Ground-state phase diagram of the Ising model on the tetragonal hyperhoneycomb net

The infinite tetragonal hyperhoneycomb net has sites (0,1,−1), (0,0,0), (0,0,2), (1,0,3), repeated with periods (2,0,0), (0,2,0) and (1,1,6), with metric R² = 3x² + 3y² + z². Each site has a spin σ = ±1, and H = Σ J σᵢσⱼ − Σ h σᵢ, counting each pair once, with couplings labelled by symmetry class.

class | R² | example | pairs per site
1 | 4 | (0,1,−1) to (0,0,0), Δz = ±1 | 1
1′ | 4 | (0,0,0) to (0,0,2), Δz = ±2 | 1/2
2′ | 12 | (0,0,0) to (0,2,0), ends share 1 class-1 neighbour | 1

Bound the ground-state energy per site, E₀, for all real J₁, J₁′, J₂′ and h.

With spatial averages M = ⟨σ⟩ and C = ⟨σᵢσⱼ⟩, the energy per site is E = −hM + J₁C₁ + (1/2)J₁′C₁′ + J₂′C₂′. An inequality that holds in every state of a small cluster can be averaged over all the cluster's symmetry images. That makes it a linear constraint on these moments in any configuration, periodic or not. Below, a, b, c, … are the values on a cluster's sites, in order, and brackets give the classes of their pairs. A star marks the image under reversal of all spins.

On the pair a (0,0,0), b (0,2,0) [in class 2′], L₁ = ⟨(1−a)(1−b)⟩ = 1 − 2M + C₂′ ≥ 0.
On (0,0,0), (0,0,2) [in class 1′], L₂ = ⟨(1−a)(1−b)⟩ = 1 − 2M + C₁′ ≥ 0.
On (0,1,−1), (0,0,0) [in class 1], L₃ = ⟨(1−a)(1−b)⟩ = 1 − 2M + C₁ ≥ 0.
On the triangle a (0,1,−1), b (0,0,0), c (0,2,0) [ab, ac in class 1; bc in 2′], ⟨(b+c−a)²⟩ = 3 − 4C₁ + 2C₂′ ≥ 1, as the sum is odd, so L₄ = 1 − 2C₁ + C₂′ ≥ 0.
On the sites of L₄, (a+b+c)² ≥ 1 gives L₅ = 1 + 2C₁ + C₂′ ≥ 0.

These and their starred images, with the obvious 1 − C₁′ ≥ 0 and 1 − C₂′ ≥ 0, enclose a polytope with 11 vertices, listed here up to reversal. As E is linear, its least value at a vertex bounds E₀ from below.

vertex | k with Lₖ = 0 | M | C₁ | C₁′ | C₂′ | E
I | 1, 2, 3, 4 | 1 | 1 | 1 | 1 | (2J₁ + J₁′ + 2J₂′ − 2h)/2
II | 2, 2*, 4 | 0 | 1 | −1 | 1 | (2J₁ − J₁′ + 2J₂′)/2
III | 3, 3*, 5 | 0 | −1 | 1 | 1 | (J₁′ + 2J₂′ − 2J₁)/2
IV | 2, 2*, 3, 3*, 5 | 0 | −1 | −1 | 1 | (2J₂′ − 2J₁ − J₁′)/2
V | 1, 1*, 4, 5 | 0 | 0 | 1 | −1 | (J₁′ − 2J₂′)/2
VI | 1, 1*, 2, 2*, 4, 5 | 0 | 0 | −1 | −1 | (−J₁′ − 2J₂′)/2
VII | 1, 3, 5 | 1/3 | −1/3 | 1 | −1/3 | (3J₁′ − 2J₁ − 2J₂′ − 2h)/6
VIII | 1, 2, 3, 5 | 1/3 | −1/3 | −1/3 | −1/3 | (−2J₁ − J₁′ − 2J₂′ − 2h)/6

Periodic structures realize these:
I: σ = +1 everywhere.
II: σ = −1 only where 2x + z ≡ 1, 2 mod 4 (4-site cell).
III: σ = −1 only where z ≡ 1 mod 2 (4-site cell).
IV: σ = −1 only where z ≡ 0 mod 3 (4-site cell).
V: σ = −1 only where x − y ≡ 0, 3 mod 4 (8-site cell).
VI: σ = −1 only where x + y + z ≡ 0 mod 4 (8-site cell).
VII: σ = −1 only where x − y ≡ 0 mod 3 (12-site cell).
VIII: σ = −1 only where 4x + 2y + z ≡ 0, 5, 10, 11 mod 12 (12-site cell).

As all 11 are realized, the bound is always exact. A realized vertex is a ground state wherever no adjacent vertex (in brackets) is lower, for example:
VI: J₁ + J₁′ + 2J₂′ ≥ h (I), J₁ + J₁′ + 2J₂′ + h ≥ 0 (I*), J₁ + 2J₂′ ≥ 0 (II), 2J₂′ ≥ J₁ (IV), J₁′ ≥ 0 (V), J₁′ + 2J₂′ ≥ J₁ + h (VIII), J₁′ + 2J₂′ + h ≥ J₁ (VIII*).
VII: 2J₁ + 2J₂′ ≥ h (I), 4J₂′ + h ≥ 2J₁ (III), J₁ + h ≥ 2J₂′ (V), J₁′ ≤ 0 (VIII).
VIII: 2J₁ + J₁′ + 2J₂′ ≥ h (I), 4J₂′ + h ≥ 2J₁ + J₁′ (IV), J₁ + h ≥ J₁′ + 2J₂′ (VI), J₁′ ≥ 0 (VII).

The last table starts from the box in which each moment has its own range, and admits the Lₖ by cluster size. It counts the region's vertices and those that a structure realizes. The searches whose results were kept took under 0.01 s, with candidate clusters and inequalities already listed.

inequalities | vertices | realized | relative volume
none | 16 | 2 | 6.17
up to 2 sites | 9 | 5 | 1.54
up to 3 sites | 11 | 11 | 1.00